A ferromagnet with one antiferromagnetic bond on a graph of six sites and ten bonds

For spins ½, Dᵢⱼ = 1/4 − Sᵢ·Sⱼ projects a pair on its singlet. Up to which K is the polarized state, of energy 0, a ground state?
  (a) H = D₁₂ + D₁₃ + D₁₄ + D₂₄ + D₂₅ + D₃₄ + D₃₅ + D₃₆ + D₄₆ − K·D₅₆
  (b) H = 4D₁₂ + 3D₁₃ + 4D₁₄ + D₂₅ + 3D₃₄ + 4D₃₅ + 4D₃₆ + 3D₄₆ + 4D₅₆ − K·D₂₄
  (c) H = D₁₂ + 4D₁₃ + D₁₄ + 4D₂₄ + 4D₂₅ + 4D₃₅ + D₃₆ + 4D₄₆ + D₅₆ − K·D₃₄
  (d) H = D₁₂ + 2D₁₃ + D₁₄ + 2D₂₄ + D₂₅ + 2D₃₄ + 2D₃₅ + 2D₄₆ + D₅₆ − K·D₃₆

Bounds are rounded outwards (lower ones down, upper ones up).

(a) By the octopus inequality of Caputo, Liggett and Richthammer, a star of positive couplings obeys Σᵢ JᵢDₖᵢ ≥ Σ JᵢJⱼDᵢⱼ/ΣJ, summed over the pairs of its ends, just as a star of conductances equals a mesh. Remove sites 1, 2, 3 and 4 in turn:
  D₁₂ + D₁₃ + D₁₄ ≥ (1/3)D₂₃ + (1/3)D₂₄ + (1/3)D₃₄, making (4/3)D₂₄ and (4/3)D₃₄
  (1/3)D₂₃ + (4/3)D₂₄ + D₂₅ ≥ (1/6)D₃₄ + (1/8)D₃₅ + (1/2)D₄₅, making (3/2)D₃₄ and (9/8)D₃₅
  (3/2)D₃₄ + (9/8)D₃₅ + D₃₆ ≥ (27/58)D₄₅ + (12/29)D₄₆ + (9/29)D₅₆, making (28/29)D₄₅ and (41/29)D₄₆
  (28/29)D₄₅ + (41/29)D₄₆ ≥ (1148/2001)D₅₆, making (61/69)D₅₆
So H ≥ (61/69 − K)D₅₆, whatever the number of flipped spins.

One flipped spin with amplitudes cᵢ has 2⟨ψ|Dᵢⱼ|ψ⟩ = (cᵢ − cⱼ)². Take the network's voltages, in reverse order: c₅ = 69, c₆ = 0,
  c₄ = (41c₆ + 28c₅)/69 = 28
  c₃ = (12c₄ + 9c₅ + 8c₆)/29 = 33
  c₂ = (4c₄ + 3c₅ + c₃)/8 = 44
  c₁ = (c₂ + c₃ + c₄)/3 = 35
Then 2⟨ψ|H|ψ⟩ = 9² + 2² + 7² + 16² + 25² + 5² + 36² + 33² + 28² − 69²K = 4209 − 4761K. The threshold is exactly K = 61/69 ≈ 0.8841.

Subtracting the mean of c leaves this unchanged, and makes the squared norm 9795 − 209²/6 = 15089/6. At K = 1, then, the ground-state energy is at least 61/69 − 1 = −8/69 ≥ −0.1160 and at most (4209 − 4761)/(2·(15089/6)) ≤ −0.1097. Numerically (uncertified) it is −0.110.

(b) Remove sites 1, 5, 3 and 6 in turn:
  4D₁₂ + 3D₁₃ + 4D₁₄ ≥ (12/11)D₂₃ + (16/11)D₂₄ + (12/11)D₃₄, making (45/11)D₃₄
  D₂₅ + 4D₃₅ + 4D₅₆ ≥ (4/9)D₂₃ + (4/9)D₂₆ + (16/9)D₃₆, making (152/99)D₂₃ and (52/9)D₃₆
  (152/99)D₂₃ + (45/11)D₃₄ + (52/9)D₃₆ ≥ (6840/12419)D₂₄ + (7904/10161)D₂₆ + (2340/1129)D₄₆, making (2264/1129)D₂₄, (1380/1129)D₂₆ and (5727/1129)D₄₆
  (1380/1129)D₂₆ + (5727/1129)D₄₆ ≥ (114540/116287)D₂₄, making (308/103)D₂₄
So H ≥ (308/103 − K)D₂₄.

The voltages are c₂ = 103, c₄ = 0,
  c₆ = (83c₄ + 20c₂)/103 = 20
  c₃ = (405c₄ + 572c₆ + 152c₂)/1129 = 24
  c₅ = (c₂ + 4c₃ + 4c₆)/9 = 31
  c₁ = (4c₂ + 3c₃ + 4c₄)/11 = 44
Then 2⟨ψ|H|ψ⟩ = 4·59² + 3·20² + 4·44² + 72² + 3·24² + 4·7² + 4·4² + 3·20² + 4·11² − 103²K = 31724 − 10609K. The threshold is exactly K = 308/103 ≈ 2.9903.

The squared norm becomes 14482 − 222²/6 = 6268. At K = 3, then, the ground-state energy is at least 308/103 − 3 = −1/103 ≥ −0.0098 and at most (31724 − 31827)/(2·6268) ≤ −0.0082. Numerically it is −0.00822.

(c) Remove sites 1, 2, 5 and 6 in turn:
  D₁₂ + 4D₁₃ + D₁₄ ≥ (2/3)D₂₃ + (1/6)D₂₄ + (2/3)D₃₄, making (25/6)D₂₄
  (2/3)D₂₃ + (25/6)D₂₄ + 4D₂₅ ≥ (50/159)D₃₄ + (16/53)D₃₅ + (100/53)D₄₅, making (52/53)D₃₄ and (228/53)D₃₅
  (228/53)D₃₅ + (100/53)D₄₅ + D₅₆ ≥ (7600/6731)D₃₄ + (76/127)D₃₆ + (100/381)D₄₆, making (268/127)D₃₄, (203/127)D₃₆ and (1624/381)D₄₆
  (203/127)D₃₆ + (1624/381)D₄₆ ≥ (1624/1397)D₃₄, making (36/11)D₃₄
So H ≥ (36/11 − K)D₃₄.

The voltages are c₃ = 11, c₄ = 0,
  c₆ = (3c₃ + 8c₄)/11 = 3
  c₅ = (228c₃ + 53c₆ + 100c₄)/381 = 7
  c₂ = (25c₄ + 24c₅ + 4c₃)/53 = 4
  c₁ = (c₂ + 4c₃ + c₄)/6 = 8
Then 2⟨ψ|H|ψ⟩ = 4² + 4·3² + 8² + 4·4² + 4·3² + 4·4² + 8² + 4·3² + 4² − 11²K = 396 − 121K. The threshold is exactly K = 36/11 ≈ 3.2727.

The squared norm becomes 259 − 33²/6 = 155/2. At K = 4, then, the ground-state energy is at least 36/11 − 4 = −8/11 ≥ −0.7273 and at most (396 − 484)/(2·(155/2)) = −88/155 ≤ −0.5677. Numerically it is −0.585.

(d) Remove sites 1, 2, 4 and 5 in turn:
  D₁₂ + 2D₁₃ + D₁₄ ≥ (1/2)D₂₃ + (1/4)D₂₄ + (1/2)D₃₄, making (9/4)D₂₄ and (5/2)D₃₄
  (1/2)D₂₃ + (9/4)D₂₄ + D₂₅ ≥ (3/10)D₃₄ + (2/15)D₃₅ + (3/5)D₄₅, making (14/5)D₃₄ and (32/15)D₃₅
  (14/5)D₃₄ + (3/5)D₄₅ + 2D₄₆ ≥ (14/45)D₃₅ + (28/27)D₃₆ + (2/9)D₅₆, making (22/9)D₃₅ and (11/9)D₅₆
  (22/9)D₃₅ + (11/9)D₅₆ ≥ (22/27)D₃₆, making (50/27)D₃₆
So H ≥ (50/27 − K)D₃₆.

The voltages are c₃ = 27, c₆ = 0,
  c₅ = (2c₃ + c₆)/3 = 18
  c₄ = (14c₃ + 10c₆ + 3c₅)/27 = 16
  c₂ = (9c₄ + 4c₅ + 2c₃)/15 = 18
  c₁ = (c₂ + 2c₃ + c₄)/4 = 22
Then 2⟨ψ|H|ψ⟩ = 4² + 2·5² + 6² + 2·2² + 2·11² + 2·9² + 2·16² + 18² − 27²K = 1350 − 729K. The threshold is exactly K = 50/27 ≈ 1.8519.

The squared norm becomes 2117 − 101²/6 = 2501/6. At K = 2, then, the ground-state energy is at least 50/27 − 2 = −4/27 ≥ −0.1482 and at most (1350 − 1458)/(2·(2501/6)) = −324/2501 ≤ −0.1295. Numerically it is −0.130.